Orientation of trichloroarsine in 10 kV/cm and 50 GW/cm²

Treat trichloroarsine (SMILES Cl[As](Cl)Cl) as a rigid symmetric top with B = 2.075 GHz. A static field of 10 kV/cm acts on its dipole of 1.58 D, and a nonresonant laser of 50 GW/cm², polarized along that field, acts on its polarizability anisotropy of −3.5 Å³ (B3LYP/def2-TZVPPD). The coupling is 0.5034 GHz per D·kV/cm and 0.3163 GHz per Å³·GW/cm². In units of B, rounded, with constants dropped and nuclear spin ignored,

H = J² − 3.83 cos θ + 26.7 cos²θ,

where θ is the angle between axis and field. The angular momentum J has projection M = 0 on the field and K = 1 on the axis. Bound the lowest energy E in this sector, and its ⟨cos θ⟩. All claims are about this model, not about experiment.

Bounds, including derived ones and the tabulated min U and max U, are rounded outwards (lower ones down, upper ones up). Slacks come from the printed numbers.

Put c = cos θ and write the state's θ dependence as (1 − c²)^(1/2)f(c). Then H takes f to −(1 − c²)f″ + 4cf′ + (2 − 3.83c + 26.7c²)f. Dropping the derivatives gives E ≥ 1.86, from c = 0.0717. The field-free state f = 1 has ⟨c⟩ = 0 and ⟨c²⟩ = 0.2, so E ≤ 7.340.

For f = exp(∫W dc) the local energy is

U = 2 − 3.83c + 26.7c² + 4cW − (1 − c²)(W′ + W²),

and Barta's inequalities put E between its least and greatest values on [−1, 1]. The least is concave in W, so finding a good polynomial W is a convex problem.

W = 0.374 − 3.4c gives U ≈ 5.2601 + 0.2092c − 1.7201c² − 2.5432c³ + 11.56c⁴, with minima 5.184 at c = −0.23 and 5.187 at c = 0.34.

W = 0.379 − 3.491c + 0.182c² − 1.1c³ gives U ≈ 5.34736 − 0.03182c + 0.3636c² + 0.55035c³ − 3.08829c⁴ − 1.70412c⁵ + 6.50332c⁶ − 0.4004c⁷ + 1.21c⁸, with minima 5.3474 at c = −0.44, 5.3467 at c = 0.04 and 5.3466 at c = 0.53.

W = 0.37973 − 3.51088c + 0.17477c² − 1.0366c³ + 0.143c⁴ − 0.639c⁵ gives U ≈ 5.366685 + 0.005753c − 0.059414c² − 0.175304c³ + 0.979905c⁴ + 0.981291c⁵ − 3.944525c⁶ − 1.331916c⁷ + 4.266205c⁸ − 0.33707c⁹ + 0.936903c¹⁰ − 0.182754c¹¹ + 0.408321c¹², with minima 5.36551 at c = −0.58, 5.36544 at c = −0.16, 5.36548 at c = 0.25 and 5.36546 at c = 0.65.

In the table, Ritz's upper bound uses a polynomial f of one degree more than W. Degree 25 gives E ≤ 5.36932739, which is 1.97 below the field-free state's energy. Slack is the distance from min U up to that bound, relative to 1.97. The moments are those of the dual optimum, an uncertified distribution on the lowest points of U.

degree of W | min U | slack | max U | Ritz | ⟨c⟩ | ⟨c²⟩ | time
0 | 1.8 | 181% | 33 | 7.1 | 0.062 | 0.004 | 20 ms
1 | 5.18 | 9.6% | 18 | 5.51 | 0.073 | 0.094 | 50 ms
2 | 5.18 | 9.6% | 18 | 5.456 | 0.073 | 0.094 | 60 ms
3 | 5.346 | 1.2% | 12.0 | 5.3736 | 0.074 | 0.098 | 70 ms
5 | 5.3654 | 0.20% | 9.0 | 5.369380 | 0.074 | 0.099 | 100 ms
7 | 5.36853 | 0.040% | 7.4 | 5.36932767 | 0.075 | 0.099 | 200 ms
10 | 5.36915 | 0.0090% | 6.4 | 5.36932739 | 0.075 | 0.099 | 300 ms

The state of degree 25 has ⟨c⟩ = 0.075 and ⟨c²⟩ = 0.099. Altogether 5.36915 ≤ E ≤ 5.36932739, or about 11.14 GHz for trichloroarsine. Ritz's bound is at least as close as Barta's in every row. The constant W = 3.83/4 would make U flat, and the bound exact, if the cos²θ coupling were W² ≈ 0.917 in place of −26.7.

E is concave in the coupling x = 3.83 of cos θ, with slope −⟨cos θ⟩. Lower bounds on either side (each from its own W), with the Ritz bound at x (rounded up), therefore enclose the slope. W of degree 0 gives E ≥ −4 at x = −26.17 and E ≥ −8 at 33.83, so (−4 − 6)/30 ≤ ⟨cos θ⟩ ≤ (6 + 8)/30, or −0.34 ≤ ⟨cos θ⟩ ≤ 0.47. W of degree 1 gives E ≥ 5.31 at x = 0.83 and E ≥ 4.88 at 6.83, so (5.31 − 5.37)/3 ≤ ⟨cos θ⟩ ≤ (5.37 − 4.88)/3, or −0.02 ≤ ⟨cos θ⟩ ≤ 0.17. W of degree 10 gives E ≥ 5.3765 at x = 3.73 and E ≥ 5.36159 at 3.93, so (5.3765 − 5.36933)/0.1 ≤ ⟨cos θ⟩ ≤ (5.36933 − 5.36159)/0.1, or 0.0717 ≤ ⟨cos θ⟩ ≤ 0.0774. The mean dipole of trichloroarsine along the field is between 0.1132 and 0.1223 D.

Gaps and ratios use the printed bounds unless stated. Intermediate decimals and uncertified values are each rounded from full precision. The final lower bound is the table's at degree 10.